Shooting with a truncated series for a Coulomb-plus-linear potential in four dimensions

(a) A particle in four dimensions has H = −∇² + V with V = r/10 − 2/r (ħ²/2m = 1). E₀ is its lowest energy with angular momentum ℓ = 2. Enclose E₀ with a few terms of a Taylor series.
(b) As in (a), with V = 2r − 2/r.

(a) Writing ψ = r²Yf(r), with Y a spherical harmonic, makes f a radial function in 8 dimensions, with ∇²f = f″ + 7f′/r and weight r⁷.

Solve (H − E)Pφ = 0 by a series P = Σcₙrⁿ with c₀ = 1, and cut it off, leaving (H − E)Pφ = Rφ. If P > 0 and R ≥ 0, Barta's inequality gives E₀ ≥ E. If R ≤ 0 up to a first zero of P, then Pφ cut off there is a trial state, and E₀ ≤ E.

With E = 3/5 and φ = e^(−r), n(n + 6)cₙ = (2n + 3)cₙ₋₁ − (8/5)cₙ₋₂ + (1/10)cₙ₋₃. So c₁ = 5/7 and c₂ = (5 − 8/5)/16 = 17/80. Stopping there,
  P = 17r²/80 + 5r/7 + 1 > 0
  R = 17r³/800 − 47r²/175 + 487r/560 = (17/800)r(r − 752/119)² + 7013r/333200 ≥ 0
so E₀ ≥ 3/5 = 0.6.

With E = 4/5 and φ = e^(−r/2), n(n + 6)cₙ = (n + 1/2)cₙ₋₁ − (21/20)cₙ₋₂ + (1/10)cₙ₋₃. So c₁ = (3/2)/7 = 3/14 and c₂ = (15/28 − 21/20)/16 = −9/280. Stopping there,
  P(13) = 1 + 39/14 − 1521/280 < 0
  −R = 9r³/2800 − 309r²/5600 + 19r/80 = (9/2800)r(r − 103/12)² + 31r/44800 ≥ 0 up to r = 13
so E₀ ≤ 4/5 = 0.8.

So 0.600 ≤ E₀ ≤ 0.800, a gap of 42% of the kinetic energy (0.476). Numerically (uncertified) E₀ ≈ 0.6480. On the same scale the lower bound misses it by 10%, and the upper by 32%.

(b) With E = 6 and φ = e^(−2r), n(n + 6)cₙ = (4n + 8)cₙ₋₁ − 10cₙ₋₂ + 2cₙ₋₃. So c₁ = 12/7 and c₂ = (192/7 − 10)/16 = 61/56. Stopping there,
  P = 61r²/56 + 12r/7 + 1 > 0
  R = 61r³/28 − 209r²/28 + 93r/14 = (61/28)r(r − 209/122)² + 1703r/6832 ≥ 0
so E₀ ≥ 6.

With E = 7 and φ = e^(−2r), n(n + 6)cₙ = (4n + 8)cₙ₋₁ − 11cₙ₋₂ + 2cₙ₋₃. So c₁ = 12/7, c₂ = (192/7 − 11)/16 = 115/112, c₃ = (575/28 − 132/7 + 2)/27 = 103/756 and c₄ = (206/63 − 1265/112 + 24/7)/40 = −4633/40320. Stopping there,
  P(6) = 1 + 72/7 + 1035/28 + 206/7 − 41697/280 < 0
  −R = 4633r⁵/20160 − 185849r⁴/120960 + 80513r³/30240 = (4633/20160)r³(r − 10/3)² + r³(9889/90720 − 529r/120960) ≥ 0 up to r = 6
so E₀ ≤ 7.

So 6.00 ≤ E₀ ≤ 7.00, a gap of 36% of the kinetic energy (2.79). Numerically (uncertified) E₀ ≈ 6.486. On the same scale the lower bound misses it by 17%, and the upper by 18%.